The transverse-field Ising model on a ring of 6 with one edge capped, at Γ = 1

With Pauli matrices on 7 sites, H = C − Γ Σ Xᵢ and C = Σ J ZᵢZⱼ over 8 bonds:
J = −1 on 1–2, 1–6, 1–7, 2–3, 2–7, 3–4, 4–5, 5–6
Bound the lowest energy E₀.

Bounds are rounded outwards (lower ones down, upper ones up), and the values g(b) are rounded down before they are summed. Errors come from the printed bounds.

C is least, −8, in 2 configurations, such as all up. So −8 − 7×1 = −15 ≤ E₀ ≤ −8. Give each site half of its bonds' energy, of size at most ½Σ|J|. Xᵢ anticommutes with that, so E₀ ≥ −5×√(1² + 1²) − 2×√(1² + 1.5²) ≥ −10.677.

No off-diagonal element is positive, so E₀ ≥ min Hψ/ψ over configurations, for any ψ > 0 (Barta). Take ψ = r^(C/2) with r = 0.633. If flipping site i raises C by 2bᵢ, then Hψ/ψ = Σ g(bᵢ) with g(b) = −b/2 − 0.633ᵇ, which is at least −1.754 at b = 3, −1.401 at 2, −1.133 at 1, −1 at 0, −1.08 at −1, −1.496 at −2, −2.443 at −3. The worst configuration at each value of C:
C | configurations | down spins of the worst | Hψ/ψ
−8 | 2 | {} | 2g(3) + 5g(2) ≥ −10.513
−4 | 22 | {4} | 2g(3) + 2g(2) + 2g(0) + g(−2) ≥ −9.806
−2 | 20 | {1} | 3g(2) + g(1) + 2g(0) + g(−3) ≥ −9.779
0 | 30 | {3,5} | g(3) + g(2) + g(1) + g(0) + 3g(−2) ≥ −9.776
2 | 40 | {2,4} | g(2) + g(1) + 2g(0) + 2g(−2) + g(−3) ≥ −9.969
4 | 10 | {1,2,3,5} | g(1) + g(0) + g(−1) + 4g(−2) ≥ −9.197
6 | 4 | {1,3,5} | g(0) + g(−1) + 4g(−2) + g(−3) ≥ −10.507
So Barta's bound is E₀ ≥ −10.513.

The eigenvector certifies −9.70447 ≤ E₀ ≤ −9.70446. It has mean X ≈ 0.53, and weight ≈ 0.60 on the 2 minima of C. Optimized Barta and Rayleigh bounds, with sizes counted after symmetry, and errors from that upper end relative to the 1.70446 that it gains below −8:
  log ψ ∝ C (1 parameter): −10.510 (47%) and −9.460 (14%)
  a weight per bond (5 parameters): −10.392 (40%) and −9.470 (14%)
  + ZᵢZⱼ at distance 2 (9 parameters): −9.990 (17%) and −9.662 (2.5%)
  + all ZᵢZⱼ (12 parameters): −9.855 (8.8%) and −9.682 (1.3%)
  + any function of each bᵢ (13 parameters): −9.811 (6.3%) and −9.691 (0.79%)
Minimizing ⟨H⟩ subject only to ⟨O†O⟩ ≥ 0 needs no enumeration. It gives −9.948 (14%; 40 moments) with O spanned by 1 and single Paulis, −9.948 (14%; 71 moments) with bond ZZ too and −9.724 (1.1%; 340 moments, 0.1 s) with all bond strings.

The two simple lower bounds at other fields, each retuned:
Γ | anticommutation ≥ | r | Barta ≥ | E₀ ≤
0.25 | −8.20 | 0.36 | −8.19 | −8.09
3 | −22.52 | 0.845 | −22.34 | −21.71
10 | −70.48 | 0.9508 | −70.40 | −70.20